C–D stretches of acetyl fluoride, deuterated, with 2 quanta

In acetyl fluoride (SMILES CC(=O)F), take 3 C–D bonds that share their C atom (with D in place of H), and no other motion. With Δrᵢ a bond's extension and Morse parameters a = (1.91, 1.92, 1.92) Å⁻¹, let xᵢ = aᵢΔrᵢ ∈ ℝ, pᵢ = −i∂/∂xᵢ and yᵢ = 1 − exp(−xᵢ). Masses, angles and B3LYP/def2-SVP force constants, rounded, give in cm⁻¹

H = 35.7p₁² + 36(p₂² + p₃²) − 3.57(p₁p₂ + p₁p₃) − 3.04p₂p₃ + 38000y₁² + 36400(y₂² + y₃²) + 120(y₁y₂ + y₁y₃) + 290y₂y₃.

With eigenvalues E₀ ≤ E₁ ≤ … counted by multiplicity, enclose the cluster E₄ to E₉, in which the bonds share 2 quanta. All claims are about this model, not about experiment.

Bounds, including derived ones and the highest Ritz value, are rounded outwards (lower ones down, upper ones up), and the fraction paid for each cross term is rounded up. Percentages come from the printed numbers.

Uncoupled, the Morse levels are 2329.463(v + ½) − 35.7(v + ½)² for bond 1 and 2289.454(v + ½) − 36(v + ½)² for bonds 2, 3. In products of those states the cluster's diagonal energies are 7872.3 for |200⟩; 7903.3 for |110⟩, |101⟩; 7790.7 for |020⟩, |002⟩; 7863.0 for |011⟩. Moving one quantum gives elements such as ⟨200|H|110⟩ = −73.2, ⟨110|H|101⟩ = −41.7, ⟨110|H|011⟩ = −53.0 and ⟨020|H|011⟩ = −57.5; for harmonic bonds 1 and 2 with a single quantum it would be −1.785·32.21 + 60/32.21 = −55.6, where 32.21 is the geometric mean of √(38000/35.7) and √(36400/36). The eigenvalues of this block are the usual local-mode estimate, and are not bounds.

To count levels, pay for each cross term out of its two squares (2|ab| ≤ a² + b²). That leaves (0.9, 0.907, 0.907) of the pᵢ² terms and (0.996, 0.994, 0.994) of the yᵢ² terms, so H is at least a sum of Morse oscillators with levels 2205.499(v + ½) − 32.13(v + ½)² for bond 1 and 2173.846(v + ½) − 32.652(v + ½)² for bonds 2, 3. It gives E₄ ≥ 7404, which is 251 too low. But it has just 10 states with at most 2 quanta, and the lowest of the others, |003⟩, proves E₁₀ ≥ 9381.9.

That is 1386 above the highest Ritz value in those 10 products, 7995.74, so Temple's inequality, with that Ritz vector's variance, gives E₉ ≥ 7983.10. For the other levels it would divide by spacings inside the cluster. Lehmann's method needs only the outer gap: if (H − λ)(H − 9381.9) is negative on a j-dimensional space, then E_(10−j) > λ. The table gives the distance between Lehmann's and Ritz's bounds before rounding (but with their floating-point margins), for three levels and for the widest in the cluster, which is also given relative to the cluster's spread of 336.

quanta in the basis | functions | E₀ | E₄ | E₉ | widest | widest/spread | time
≤ 2 | 10 | 0.10 | 23 | 13 | 23 | 6.8% | 60 ms
≤ 4 | 35 | 0.00076 | 2.4 | 0.93 | 2.4 | 0.71% | 70 ms
≤ 6 | 84 | 8.1×10⁻⁶ | 0.024 | 0.014 | 0.024 | 0.0071% | 200 ms
≤ 8 | 165 | 3.4×10⁻⁷ | 0.00041 | 0.00025 | 0.00041 | 0.00012% | 500 ms

The best enclosures are 3425.24671 ≤ E₀ ≤ 3425.24672 and the following. The last column is the Ritz state's weight on products with all quanta in one bond, uncertified.

level | enclosure | block's eigenvalue | which is | weight
E₄ | [7655.49433, 7655.49475] | 7663.46 | too high | 0.47
E₅ | [7757.10249, 7757.10280] | 7762.66 | too high | 0.86
E₆ | [7808.76010, 7808.76043] | 7814.68 | too high | 0.78
E₇ | [7909.50302, 7909.50328] | 7912.88 | too high | 0.38
E₈ | [7970.78163, 7970.78186] | 7974.39 | too high | 0.14
E₉ | [7991.71777, 7991.71803] | 7995.34 | too high | 0.38

The same calculation encloses the lower clusters. The lowest 3 levels of a cluster span [173.30, 173.31] with 1 quantum and [153.26, 153.27] with 2. So for these C–D bonds the span provably shrinks from 1 to 2 quanta.

Gaps and ratios use the printed bounds unless stated. Intermediate decimals and uncertified values are each rounded from full precision.